Lower bounds from smaller clusters, for t p p̄ π⁻

Four point charges move in continuous three-dimensional space, with H = Σ pᵢ²/2mᵢ + Σᵢ<ⱼ qᵢqⱼ/rᵢⱼ and ħ = 1. Particles 1 to 4 are t, p, p̄, π⁻, with charges +1, +1, −1, −1 and masses 26.58, 8.88, 8.88, 1.321 in muon masses, so that energies are in muonic hartree. Only Coulomb forces act, and nothing decays. E is the bottom of the spectrum, at zero total momentum. Labels such as 13 name groups of particles. Bound E by splitting H.

Bounds are rounded outwards (lower ones down, upper ones up), with each ν in the sums over pairs rounded down. Gaps, and percentages of them, come from the printed numbers.

If H is split into pieces, E is at least the sum of their ground energies. An attraction −g/r with kinetic energy νk²/2, where the momentum k is conjugate to the separation, has the ground energy −g²/(2ν). An isolated pair has ν = 1/mᵢ + 1/mⱼ:
attracting pairs | g | ν | energy alone
13 | 1 | 1/26.58 + 1/8.88 | −3.328
14 | 1 | 1/26.58 + 1/1.321 | −0.6292
23 | 1 | 1/8.88 + 1/8.88 | −2.22
24 | 1 | 1/8.88 + 1/1.321 | −0.5750

Drop the repulsions (12, 34) and divide each particle's kinetic energy equally among its attractions. Rounded down, the pairs get ν₁₃ = 0.07511; ν₁₄ = 0.3973; ν₂₃ = 0.1126; ν₂₄ = 0.4348, so E ≥ −½[1/0.07511 + 1/0.3973 + 1/0.1126 + 1/0.4348] ≥ −13.506. Better, particle 1 gives all to 13; 2 gives all to 23; 3 gives 0.83 to 13 and 0.17 to 23; 4 gives 0.5 to 14 and 0.5 to 24. Then ν₁₃ = 0.1310; ν₁₄ = ν₂₄ = 0.3785; ν₂₃ = 0.1317, and E ≥ −½[1/0.1310 + 2 × 1/0.3785 + 1/0.1317] ≥ −10.256.

At zero total momentum p₁ can be eliminated, and any combination Σcₙpₙ with cⱼ − cᵢ = 1 (and c₁ = 0) is conjugate to the separation of i and j. A semidefinite program picks
k₁₃ = 0.52p₂ + p₃ + 0.308p₄, ν₁₃ = 0.1372
k₁₄ = 0.073p₂ + 0.032p₃ + p₄, ν₁₄ = 0.429
k₂₃ = −0.745p₂ + 0.255p₃ − 0.214p₄, ν₂₃ = 0.1885
k₂₄ = −0.118p₂ − 0.021p₃ + 0.882p₄, ν₂₄ = 0.44
To three decimals, Σνk² is 0.15p₂² + 0.15p₃² + 0.793p₄² + 0.075p₂·p₃ + 0.075p₂·p₄ + 0.075p₃·p₄, and twice the kinetic energy is 0.15p₂² + 0.15p₃² + 0.795p₄² + 0.075p₂·p₃ + 0.075p₂·p₄ + 0.075p₃·p₄. Unrounded, the latter minus the former is positive semidefinite. So E ≥ −½[1/0.1372 + 1/0.429 + 1/0.1885 + 1/0.44] ≥ −8.599.

A triple can also keep part of a repulsion. Each takes a positive part of the kinetic form, which fixes its three ν (rounded here, with their shares of the isolated values; the rest of each is spent in triples that lack that pair). Its energy is at least inf (hφ)/φ for its Hamiltonian h and any φ > 0 (Barta). Here log φ is a polynomial of 255 terms in compactified distances, and Bernstein expansions verify the infimum. With optimized shares:
134: potential −0.36/r₁₃ − 0.81/r₁₄ + 0.73/r₃₄, with ν₁₃ = 0.05442 (36%), ν₁₄ = 0.26994 (34%), ν₃₄ = 0.15854 (18%). Its pair 14 alone would have −1.215, and the triple is above −1.2231.
234: potential −0.16/r₂₃ − 0.53/r₂₄ + 0.27/r₃₄, with ν₂₃ = 0.05424 (24%), ν₂₄ = 0.35882 (41%), ν₃₄ = 0.17681 (20%). Its pair 24 alone would have −0.3914, and the triple is above −0.3940.
123: potential −0.64/r₁₃ − 0.84/r₂₃ + 0.87/r₁₂, with ν₁₃ = 0.09560 (64%), ν₂₃ = 0.16468 (73%), ν₁₂ = 0.03268 (22%). Its pair 13 alone would have −2.142, and the triple is above −2.1627.
124: potential −0.19/r₁₄ − 0.47/r₂₄ + 0.13/r₁₂, with ν₁₄ = 0.3303 (42%), ν₂₄ = 0.3926 (45%), ν₁₂ = 0.0027 (1.8%). Its pair 24 alone would have −0.2813, and the triple is above −0.3305.
So E ≥ −1.2231 − 0.3940 − 2.1627 − 0.3305 ≥ −4.111.

Alternatively, keep all six forces. At each distance R of its nuclei, a hydrogen molecule's electrons lie above the clamped curve W(R), which includes 1/R and is bounded below separately. Let −ε(s) be the resulting lower bound on the nuclear motion sk²/2 + W, so that ε(0) = 1.1746. Let 3 and 4 play the molecule's electrons, with an inverse mass of at least a = 0.1126, and keep only the relative motion of 1 and 2, whose inverse masses, rounded down, add up to ν = 0.15022. Scaling gives s = ν/a ≥ 1.3, and E ≥ −ε/a = −1.0118/0.1126 ≥ −8.986. Better, give a share θ of the whole potential to this molecule, with a = 0.1126, and the rest to a second, of opposite charges, in which 1 and 2 play the electrons, with inverse mass b = 0.03762. What is left lets the nuclei vibrate with s = (0.15022 − 2b)/a ≥ 0.66 and (0.8696 − 2a)/b ≥ 17. So E ≥ −1.0118θ²/a − 1.0118(1 − θ)²/b, whose maximum, near θ = 0.750, is at least −6.736. The value ε = 1.0118 isn't set by the well, but is all that is proved about W beyond R = 170.

From above, the separately calculated fragments 13 + 24 give E ≤ −3.903, which 200 correlated Gaussians don't improve. Relative to that energy:
pieces | E ≥ | gap | seconds
pairs, equal shares | −13.506 | 246% | –
pairs, tuned shares | −10.256 | 163% | –
pairs, mixed momenta | −8.599 | 120% | 0.06
triples | −4.111 | 5.3% | 140
one hydrogen molecule | −8.986 | 130% | –
two hydrogen molecules | −6.736 | 73% | –
Thus −4.111 ≤ E ≤ −3.903, from the row for triples. Triples close 96% of the gap that pairs leave.

The rest is uncertified. The triples' own trial energies add up to −4.075, so up to about 17% of their gap comes from bounding them, and the rest from the splitting. With the repulsions dropped, the best triples would give about −8.38. The last column is the loss, relative to |E|, of the best splitting without that triple and its copies.
triple | loss without it
134 | 15%
234 | 4.9%
123 | 59%
124 | 3.0%